One electron on the bare nuclei of C₂H₅FO (SMILES OCCF)

The 9 nuclei of C₂H₅FO are fixed by this idealized Z-matrix, in bohr and degrees:
O1
C2 O1 2.7
C3 C2 2.85 O1 110
F4 C3 2.6 C2 108 O1 65
H5 O1 1.85 C2 106 C3 −55
H6 C2 2.05 O1 108 H5 −175
H7 C2 2.05 O1 108 H5 70
H8 C3 2.05 C2 112 O1 −50
H9 C3 2.05 C2 111 O1 −175
One nonrelativistic electron in ℝ³ has H = −½Δ − Σ Zᵢ/rᵢ in atomic units. We enclose the deepest levels of this ion, C₂H₅FO³³⁺.

Bounds are rounded outwards (lower ones down, upper ones up). Percentages come from the printed numbers.

Near a nucleus Z, the other 8 attract by Φ + U₁ + U₂ + …, where the multipole Uₗ has the angular mean square (Mₗrˡ)²/(2l+1), so M₁ is the field. Its 1s level should be near e = −Z²/2 − Φ. Distances are shown rounded, but all sums use them unrounded.
O1: Φ = 6/2.7 + 6/4.55 + 9/5.31 + 1/1.85 + 2×1/3.86 + 1/4.95 + 1/6.33 ≈ 6.655, so e ≈ −38.655. The fields, 0.82 from C2, 0.32 from F4, 0.29 from H5, 0.29 from C3 and 4 more, combine to M₁ = 1.48; M₂ = 0.336 and M₃ = 0.162.
C2: Φ = 8/2.7 + 6/2.85 + 9/4.41 + 1/3.67 + 2×1/2.05 + 1/4.09 + 1/4.06 ≈ 8.847, so e ≈ −26.847. The fields, 1.1 from O1, 0.74 from C3, 0.46 from F4, 0.24 from H6 and 4 more, combine to M₁ = 1.21; M₂ = 0.292 and M₃ = 0.277.
C3: Φ = 8/4.55 + 6/2.85 + 9/2.6 + 1/4.73 + 1/4.04 + 1/4.13 + 2×1/2.05 ≈ 9.003, so e ≈ −27.003. The fields, 1.3 from F4, 0.74 from C2, 0.39 from O1, 0.24 from H8 and 4 more, combine to M₁ = 1.33; M₂ = 0.348 and M₃ = 0.312.
F4: Φ = 8/5.31 + 6/4.41 + 6/2.6 + 1/4.51 + 1/6.19 + 1/4.96 + 1/3.70 + 1/3.81 ≈ 6.292, so e ≈ −46.792. The fields, 0.89 from C3, 0.31 from C2, 0.28 from O1, 0.073 from H8 and 4 more, combine to M₁ = 1.53; M₂ = 0.402 and M₃ = 0.131.

Cutting space into disjoint balls and their exterior, with Neumann conditions, lowers every level. For a nucleus alone in a ball of radius d, the slopes of hydrogen's regular s and p solutions at Zd give floors, in units of Z²: F (d = 1.2) has its first two levels above −0.501×81 and −0.136×81; O (d = 1.1) has its first two levels above −0.501×64 and −0.151×64; C (d = 0.9) has its first two levels above −0.504×36 and −0.183×36; H (d = 0.6) has no level under −2.557. In F4's ball the others attract by at most Σ Z/(distance − 1.2) ≈ 8/4.11 + 6/3.21 + 6/1.4 + 1/3.31 + 1/4.99 + 1/3.76 + 1/2.50 + 1/2.61, which rounds up to 9.7. The exterior's potential is harmonic, so it is lowest on some ball's surface. For each ball, here are that attraction, the floors under its first two levels, and the floor under the potential on its surface.
ball | others | first | second | surface
O1 | 10.2 | −42.3 | −19.9 | −17.5
C2 | 12.9 | −31.1 | −19.5 | −19.6
C3 | 13.2 | −31.4 | −19.8 | −19.9
F4 | 9.7 | −50.3 | −20.8 | −17.2
H5 (the worst H) | 13.0 | −15.6 | – | −14.7
So at most 4 levels lie under ρ = −20.8, set by F4's second level, and the ground energy is at least −50.3, against −578 for the united atom.

With that count, Temple's lower bound lies about σ²/(−20.8 − e) under the energy of a trial function with variance σ². A plain 1s has σ² ≈ M₁²/Z² + 9M₂²/2Z⁴ + 45M₃²/Z⁶. The factor 1 + Σ Uₗ(1/(lZ²) + r/((l+1)Z)), over l ≤ L, cancels those multipoles and gains about 9M₁²/4Z⁴ + 15M₂²/2Z⁶ + 525M₃²/8Z⁸.
O1: σ² ≈ 1.48²/64 + 0.336²/910 + 0.162²/5825 ≈ 0.034, and with every remainder bounded it is at most 0.035, costing 0.035/17.9 = 0.0020. Polarizing gains 0.0012 + 3.2×10⁻⁶ + 1.0×10⁻⁷, and leaves σ² ≤ 0.00018, 1.8×10⁻⁵, 1.2×10⁻⁵ for L = 1, 2, 3.
C2: σ² ≈ 1.21²/36 + 0.292²/288 + 0.277²/1037 ≈ 0.041, and with every remainder bounded it is at most 0.042, costing 0.042/6.05 = 0.0069. Polarizing gains 0.0025 + 1.4×10⁻⁵ + 3.0×10⁻⁶, and leaves σ² ≤ 0.00050, 0.00017, 7.0×10⁻⁵ for L = 1, 2, 3.
C3: σ² ≈ 1.33²/36 + 0.348²/288 + 0.312²/1037 ≈ 0.050, and with every remainder bounded it is at most 0.051, costing 0.051/6.20 = 0.0082. Polarizing gains 0.0031 + 1.9×10⁻⁵ + 3.8×10⁻⁶, and leaves σ² ≤ 0.00072, 0.00023, 0.00011 for L = 1, 2, 3.
F4: σ² ≈ 1.53²/81 + 0.402²/1458 + 0.131²/11810 ≈ 0.029, and with every remainder bounded it is at most 0.029, costing 0.029/26.0 = 0.0011. Polarizing gains 0.00080 + 2.3×10⁻⁶ + 2.6×10⁻⁸, and leaves σ² ≤ 0.00015, 6.9×10⁻⁶, 4.9×10⁻⁶ for L = 1, 2, 3.

Lehmann's method treats the 4 functions together: if (H−λ)(H−ρ) is negative on the span of m of them, m levels lie between λ and ρ. Terms between sites are bounded by Cauchy–Schwarz. This and Ritz's upper bounds take 0.5 s of interval arithmetic. The table has each level's enclosure without polarization, its widths before rounding as L grows, and the best enclosure.
level | near | L=0 | widths at L=1, 2, 3 | best | width/Φ
1 | F4 | [−46.7927, −46.7915] | 6×10⁻⁶, 2×10⁻⁷, 2×10⁻⁷ | [−46.7923079, −46.7923076] | 5×10⁻⁶%
2 | O1 | [−38.6571, −38.6551] | 1×10⁻⁵, 9×10⁻⁷, 6×10⁻⁷ | [−38.6563287, −38.6563281] | 9×10⁻⁶%
3 | C3 | [−27.0109, −27.0027] | 0.0001, 4×10⁻⁵, 2×10⁻⁵ | [−27.00583, −27.00580] | 0.0003%
4 | C2 | [−26.8541, −26.8472] | 8×10⁻⁵, 3×10⁻⁵, 1×10⁻⁵ | [−26.84977, −26.84975] | 0.0002%

The C levels spread over at least 0.156, from C3 up to C2. To more digits C3's e is in [−27.0027103, −27.0027102], so level 3 lies between 0.00308 and 0.00312 below it. The balls' −50.3 was 7.5% too low.